Choosing moments to bound the energy of 2-vinylnaphthalene in the Pariser–Parr–Pople model

The molecule is C₁₂H₁₀, with the SMILES C=Cc1ccc2ccccc2c1. Its 12 carbons, numbered in that order, have one π orbital each, and the 13 bonds are 1–2–…–12, 3–12 and 6–11. The Hamiltonian is H = −Σ tᵢⱼhᵢⱼ + U Σ nᵢ↑nᵢ↓ + Σ Vᵢⱼ(nᵢ − 1)(nⱼ − 1), where hᵢⱼ = Σσ (c†ᵢσ cⱼσ + h.c.) hops along a bond. The hopping tᵢⱼ is 2.6 eV on 1–2, 2.2 eV on 2–3, and 2.4 eV on the other bonds, with U = 11.26 eV. The geometry is idealized as flat, with bonds of 1.4 Å, regular rings, radial bonds from the rings and 120° angles in the chains; 1–2–3–12 is trans. The last sum has each pair of atoms once. At r Å apart, Vᵢⱼ is Ohno's form U/√(1 + (Ur/14.4)²) rounded to 0.01 eV, which at the shortest distances gives 7.59 eV at 1.40 Å, 5.25 eV at 2.425 Å and 4.68 eV at 2.80 Å.

E₀ is the lowest energy of this finite lattice model with 12 π electrons. Which of 11 families of constraints raise a lower bound on it most cheaply?

Bounds are rounded outwards (lower ones down, upper ones up), and in the table of candidates, shares between 1.5% and 2% are rounded down. Unless stated otherwise, gaps and percentages come from the printed numbers.

The Hückel levels are ±5.607, ±4.324, ±3.253, ±2.907, ±1.982 and ±1.367 eV, so 12 free electrons close a shell below a gap of 2.734 eV, at a total of −38.88 eV. With the interaction, the best determinant found gives E₀ ≤ −26.628 eV, and a Lanczos vector of spin 0 over 853,776 determinants gives E₀ ≤ −28.346 eV. Their difference, 1.718 eV, serves as the correlation energy.

A ground state makes the matrix ⟨A†B⟩ positive semidefinite for A, B in any list of operators, and has ⟨A†(Σnᵢ − 12)⟩ = 0, so the least ⟨H⟩ under these conditions is a lower bound. The first list has 1, cᵢσ, nᵢ, nᵢ↑nᵢ↓, cᵢ↑cᵢ↓, the spins Sᵢ and their adjoints. Averaging over spin rotations and particle–hole conjugation leaves 312 unknown moments, and the bound is −38.879 eV, which up to rounding is no better than dropping the interaction. No state has the optimal moments found. They make atom 2 empty, single and double with probabilities p₀ = 0.000, p₁ = 1.000 and p₂ = 0.000, for which Cauchy–Schwarz limits √(⟨h₁₂⟩² + ⟨h₂₃⟩²) to √(8p₁)(√p₀ + √p₂) = 0.00, yet they have √(1.854² + 0.736²) = 1.99.

At atom 3 the equations of motion are
  [c₃↑, H] = −2.2c₂↑ − 2.4c₄↑ − 2.4c₁₂↑ + 11.26n₃↓c₃↑ + φc₃↑,
  [n₃↓c₃↑, H] = 11.26n₃↓c₃↑ + φn₃↓c₃↑ − 2.2(n₃↓c₂↑ − S⁻₃c₂↓ + c†₂↓c₃↑c₃↓) − 2.4(n₃↓c₄↑ − S⁻₃c₄↓ + c†₄↓c₃↑c₃↓) − 2.4(n₃↓c₁₂↑ − S⁻₃c₁₂↓ + c†₁₂↓c₃↑c₃↓),
where φ = 7.59(n₂ − 1) + 7.59(n₄ − 1) + 7.59(n₁₂ − 1) + 5.25(n₁ − 1) + … is the potential of the other atoms.
They suggest some of these 11 candidates, each taken together with adjoints, spin-rotated images and i ↔ j:
- Hubbard operators: nᵢ↓cᵢ↑ on the 12 atoms
- bond hops: c†ᵢσ cⱼσ′ on the 13 bonds
- bond pairs: cᵢσ cⱼσ′ on the 13 bonds
- spin-dressed electrons: Sᶻᵢcⱼ↑ + S⁻ᵢcⱼ↓ on the 13 bonds
- charge-dressed electrons: nᵢcⱼ↑ on the 13 bonds
- pair-dressed holes: c†ⱼ↓cᵢ↑cᵢ↓ on the 13 bonds
- electron triples: cᵢ↑cᵢ↓cⱼ↑ on the 13 bonds
- exchange operators: Sᵢ·Sⱼ on the 13 bonds
- distant spin dressings: Sᶻᵢcₖ↑ + S⁻ᵢcₖ↓ on the 17 pairs i, k two bonds apart
- distant hops: c†ᵢσ cₖσ′ on the 17 pairs i, k two bonds apart
- two-site density matrices: ρ ⪰ 0 on the 13 bonds

Each round tries every candidate left. The table gives the share of the remaining gap that it closes, and in brackets the moments that it adds. Of those that close at least 2% and a third of the round's largest share, the best per added moment is kept. A row ends when its family is kept, and too large means over 3500 moments. We stop after six rounds. Figures for sets whose bounds aren't printed use unrounded values.

candidate | round 1 | round 2 | round 3 | round 4 | round 5 | round 6
Hubbard operators | 51% (96)
bond hops | 81% (425) | 67% (425)
bond pairs | 27% (156) | 0% (156) | 1% (122) | 3% (122) | 5% (122) | 5% (66)
spin-dressed electrons | 0% (282) | 3% (399) | 10% (382) | 28% (626)
charge-dressed electrons | 40% (282) | 57% (399) | 30% (382)
pair-dressed holes | 28% (252) | 1% (382) | 13% (348) | 18% (626) | 19% (870) | 15% (870)
electron triples | 0% (186) | 3% (173) | 0% (156) | <0.1% (156) | 0% (156) | 0.5% (156)
exchange operators | 0% (208) | 0% (208) | 0.1% (364) | <0.1% (364) | 0% (330) | 0.1% (330)
distant spin dressings | 0% (422) | 3% (592) | 5% (592) | 14% (956) | 10% (1218) | too large
distant hops | 0% (830) | <0.1% (796) | 44% (706) | 29% (662) | 23% (618)
two-site density matrices | 21% (13) | 3% (0) | 3% (0) | 1% (0) | 1.5% (0) | 1% (0)

round | added | moments | largest block | seconds for the kept set | E₀ ≥ | gap/correlation energy
1 | Hubbard operators | 408 | 24 | 0.2 | −33.483 | 299%
2 | bond hops | 833 | 26 | 0.8 | −30.057 | 100%
3 | charge-dressed electrons | 1215 | 50 | 2.0 | −29.538 | 69%
4 | spin-dressed electrons | 1841 | 76 | 5.3 | −29.204 | 50%
5 | distant hops | 2459 | 76 | 8.4 | −29.009 | 39%
6 | bond pairs | 2525 | 76 | 8.5 | −28.975 | 37%

The distant hops work together with the bond hops: they raise the bound by 0.002 eV in round 2, but by 0.761 eV in round 3. Once the bond hops are in, the gain from charge-dressed electrons falls from 2.920 eV to 0.519 eV. Leaving one family out of the final set multiplies its gap by 1.20 (Hubbard operators), 2.8 (bond hops), 1.24 (charge-dressed electrons), 1.30 (spin-dressed electrons), 1.30 (distant hops) and 1.05 (bond pairs).

Here are some uncertified moments of the optima found, beside the trial state's. Some spin correlations are left out.

moment | round 1 | round 2 | round 6 | trial state
⟨n₁↑n₁↓⟩ | 0.159 | 0.158 | 0.165 | 0.167
⟨n₂↑n₂↓⟩ | 0.189 | 0.179 | 0.181 | 0.181
⟨n₃↑n₃↓⟩ | 0.228 | 0.196 | 0.198 | 0.208
⟨n₄↑n₄↓⟩ | 0.208 | 0.182 | 0.184 | 0.199
⟨n₅↑n₅↓⟩ | 0.187 | 0.179 | 0.182 | 0.195
⟨n₆↑n₆↓⟩ | 0.236 | 0.205 | 0.205 | 0.217
⟨n₇↑n₇↓⟩ | 0.190 | 0.178 | 0.180 | 0.196
⟨h₁₂⟩ | 1.741 | 1.727 | 1.768 | 1.796
⟨h₂₃⟩ | 0.785 | 0.731 | 0.651 | 0.595
⟨h₃₄⟩ | 1.133 | 1.118 | 1.078 | 1.076
⟨h₃,₁₂⟩ | 1.280 | 1.280 | 1.312 | 1.355
⟨h₄₅⟩ | 1.424 | 1.381 | 1.403 | 1.435
⟨h₅₆⟩ | 1.079 | 1.089 | 1.046 | 1.025
⟨h₆₇⟩ | 1.109 | 1.111 | 1.055 | 1.036
⟨S₁·S₂⟩ | – | – | −0.444 | −0.452
⟨S₂·S₃⟩ | – | – | −0.070 | −0.053
⟨S₃·S₄⟩ | – | – | −0.178 | −0.159
⟨S₃·S₁₂⟩ | – | – | −0.262 | −0.253
⟨S₄·S₅⟩ | – | – | −0.299 | −0.283
⟨S₅·S₆⟩ | – | – | −0.167 | −0.142

With the multipliers checked in interval arithmetic, the families kept give −28.975 ≤ E₀ ≤ −28.346 eV.